Is there a gap in a qubit chain with the move 101 ↔ 110?

Each site of an infinite chain has the states |0⟩, |1⟩, and H = Σhᵢ, where hᵢ acts on 3 consecutive sites as 3P₁ + P₂, with orthogonal projectors on
P₁: |101⟩ − 2|110⟩
P₂: |001⟩
Bound Δ, the infimum of the positive spectrum over all finite defects and domain walls between zero-energy states.

All bounds are rounded outwards (lower ones down, upper ones up). The percentage width comes from the printed bounds, as does the percentage after “at least”, which is rounded down.

The moves conserve the count N(1). Up to period 3, the repeating patterns on which no term acts are 0 and 1.

Upper bounds. H maps a finite defect in such patterns only to other shapes and positions of it, and any positive level among these is at least Δ (z is the Bloch phase per step, tried at ±1). A search of hundreds of defects for low levels gave these examples:
- …000 10011 000… and …000 100101 000… form a closed class, which stays in place. On it 5H = [[22,−6], [−6,13]]. Here the lowest level is 2.
- …000 111… cannot move. On it H = 1.
- …111 0 111… only hops, in steps of 1. On it 5H = 15 − 6z − 6z⁻¹. At z = 1 this is 3/5.

On 4 sites, h₁+h₂ splits the strings on which it acts into connected classes:
0001 (and 3 more with this spectrum): 1
0101 0110 (and 1 more with this spectrum): [[3,−6], [−6,12]]/5, eigenvalues 0, 3
1011 1101 1110: [[3,−6,0], [−6,15,−6], [0,−6,12]]/5, eigenvalues 0, 9/5, 21/5

On 5 sites, h₁+h₂+h₃ has these classes:
00001 (and 8 more with this spectrum): 1
00101 00110: [[8,−6], [−6,17]]/5, eigenvalues 1, 4
01010 01100 (and 1 more with this spectrum): [[3,−6], [−6,12]]/5, eigenvalues 0, 3
01011 01101 01110: [[3,−6,0], [−6,15,−6], [0,−6,12]]/5, eigenvalues 0, 9/5, 21/5
10101 10110 11001 11010 11100: [[6,−6,−6,0,0], [−6,15,0,−6,0], [−6,0,17,0,0], [0,−6,0,15,−6], [0,0,0,−6,12]]/5, characteristic polynomial 625x⁵ − 8125x⁴ + 37725x³ − 73575x² + 51894x − 5184, eigenvalues 0.119, 1.29, 2.87, 3.93, …
10111 11011 11101 11110: [[3,−6,0,0], [−6,15,−6,0], [0,−6,15,−6], [0,0,−6,12]]/5, characteristic polynomial x(x − 3)(25x² − 150x + 153), eigenvalues 0, (15 − 6√2)/5, 3, (15 + 6√2)/5

Lower bounds. Let εₘ be the least nonzero level of m consecutive terms with open ends. Terms more than 2 apart commute, so their products are ≥ 0, and ‖h‖ ≤ 3. Squaring the block and adding its translates, as Knabe did, then gives Δ ≥ (mεₘ − 2² × 3)/(m − 2), which no length below makes positive. More flexibly, a semidefinite program makes Σᵢⱼhᵢhⱼ/(m − |i − j|) − γΣhᵢ/m + Y⊗1 − 1⊗Y ≥ 0 on the block, where Y acts on the excited states of m − 1 terms, within each class of strings that they connect. Over all translates Y cancels and only distant products are missing, so H² ≥ γH and Δ ≥ γ.
m | largest matrix | εₘ ≥ | in the class of | unknowns in Y | γ | seconds
3 | 5 | 0.1186 | 10101 | 9 | fails (≈ −0.76) | 0.03
4 | 9 | 0.1186 | 010101 | 38 | fails (≈ −0.47) | 0.05
5 | 14 | 0.1186 | 0101010 | 127 | 0.599999 | 0.3
6 | 28 | 0.1182 | 10101111 | – | not run | 0.03
7 | 48 | 0.1180 | 101011111 | – | not run | 0.05
8 | 90 | 0.1180 | 1010111111 | – | not run | 0.1
9 | 165 | 0.1180 | 10101111111 | – | not run | 0.2

What mattered at m = 5. Each version of that inequality is limited by a worst block state (uncertified), whose products at distance 0, 1, … add up to about the best γ, in units of its energy. With Y = 0 it has 17, 17, 33, 33, ≈0% of its energy on successive terms (averaged over degenerate states), whereas Y forces equal shares.
version | % of its energy in the leading parts of h | products by distance | γ
Y = 0 | P₂: 61, P₁: 39 | 1.783, −0.019, −2.657, ≈0, ≈0 | none
no products beyond distance 2 | P₁: 56, P₂: 44 | 2.128, −0.247, −1.592 | 0.288
full | P₁: 100 | 3.000, −2.400, ≈0, ≈0, ≈0 | 0.599999

So 0.599999 ≤ Δ ≤ 3/5, a width of under 0.001% of the upper bound. The level ε₉ ≤ 0.1181, with 22, 2, 70, 5, 1, <1, ≈0, ≈0, ≈0% of its energy on successive terms, lies at least 80% below Δ: the ends put it inside the bulk gap.